The hyperfine ground state of an organic radical with 14 nuclei

A spin 1/2, S₁, has H = Σ A S₁·I (model values, MHz) with 2 × ¹⁹F (I = 1/2, A = 60), 4 × ¹H (I = 1/2, A = 24), 2 × ¹H (I = 1/2, A = 10) and 6 × ¹H (I = 1/2, A = −6). Bound the lowest energy E₀.

Bounds are rounded outwards (lower ones down, upper ones up), term by term in the sums for δ. Errors come from the printed bounds.

E₀ is at least the sum of the minima of H's parts, and for spins a ≤ b a dot product lies between −a(b+1) and ab. Nucleus by nucleus, E₀ ≥ −2×60×(1/2)×(1/2 + 1) − 4×24×(1/2)×(1/2 + 1) − 2×10×(1/2)×(1/2 + 1) − 6×6×(1/2)×(1/2) = −186.

Call the groups' total spins S₂ to S₅. A star of bonds has no sign problem, so by Perron–Frobenius the ground state has each at its largest size, K = 2×1/2 = 1 for S₂, 4×1/2 = 2 for S₃, 2×1/2 = 1 for S₄ and 6×1/2 = 3 for S₅. Lieb–Mattis gives its total spin, S = |1 + 2 + 1 − 3 − 1/2| = 1/2. The collinear state gives E₀ ≤ −(1/2)×(60×1 + 24×2 + 10×1 + 6×3) = −68, and group by group E₀ ≥ −60×(1/2)×(1 + 1) − 24×(1/2)×(2 + 1) − 10×(1/2)×(1 + 1) − 6×(1/2)×3 = −115.

Slice the couplings into nested layers, each with one coupling to a sum of spins S(…):
  36 S₁·S₂ ≥ −36×(1/2)×(1 + 1) = −36
  14 S₁·S(2,3) ≥ −14×(1/2)×(3 + 1) = −28
  10 S₁·S(2,3,4) ≥ −10×(1/2)×(4 + 1) = −25
  −6 S₁·S₅ ≥ −6×(1/2)×3 = −9
So E₀ ≥ −98.

The negative couplings give at least −9, and the positive ones can be treated better. For spin 1/2 and A > 0 the ground state has every group up and the central spin down, mixed with single flip-flops. Its energy is −ΣAK/2 − δ, where the secular equation reads δ = Σ A²K/(2ΣAK + 2δ − A). Here 2ΣAK = 236 and A²K = 60²×1 = 3600, 24²×2 = 1152, 10²×1 = 100. The right side falls with δ, so upper and lower bounds alternate, starting from half the largest A:
  δ ≤ 30 gives δ ≥ 3600/236 + 1152/272 + 100/286 ≥ 15.25 + 4.23 + 0.34 = 19.82
  δ ≥ 19.82 gives δ ≤ 3600/215.64 + 1152/251.64 + 100/265.64 ≤ 16.7 + 4.58 + 0.38 = 21.66
  δ ≤ 21.66 gives δ ≥ 3600/219.32 + 1152/255.32 + 100/269.32 ≥ 16.414 + 4.511 + 0.371 = 21.296
  δ ≥ 21.296 gives δ ≤ 3600/218.592 + 1152/254.592 + 100/268.592 ≤ 16.47 + 4.525 + 0.373 = 21.368
So E₀ ≥ −9 − (236/4 + 21.368) = −89.368.

From above, couple spins of sizes a and b to c (a ⊗ b → c), step by step. In a coupled state Sᵢ acts as gᵢS(X) (projection theorem), with g = 1 at first. Joining X to Y adds the energy G times the product S(X)·S(Y), where G = Σ A gᵢgⱼ over the bonds between them:
  Align S(2,3) to 3: g = 1/3 for spin 1 and 2/3 for spin 2.
  S₁ with S(2,3), 1/2 ⊗ 3 → 5/2: product (8.75 − 0.75 − 12)/2 = −2, G = 60×(1/3) + 24×(2/3) = 36, energy −72; g scales by (0.75 − 2)/8.75 = −1/7 and 8/7.
  S(1,2,3) with S₄, 5/2 ⊗ 1 → 7/2: product (15.75 − 8.75 − 2)/2 = 2.5, G = 10×(−1/7) = −10/7, energy −25/7; g scales by (8.75 + 2.5)/15.75 = 5/7 and 2/7.
  S(1,2,3,4) with S₅, 7/2 ⊗ 3 → 1/2: product (0.75 − 15.75 − 12)/2 = −13.5, G = −6×(−5/49) = 30/49, energy −405/49.
So E₀ ≤ −72 − 25/7 − 405/49 = −4108/49, with S = 1/2.

Diagonalizing 84 states certifies −88.427 ≤ E₀ ≤ −88.426 MHz. Measured from the upper end, and relative to the 20.426 that it gains below the collinear state, the errors are 478% for nuclei, 130% for groups, 47% for layers, 4.6% for δ and 22% for the coupled state. At total Sᶻ = 1/2, ⟨Sᶻ⟩ ≈ −0.145 for S₁, 0.353 for S₂, 0.815 for S₃, 0.470 for S₄ and −0.993 for S₅.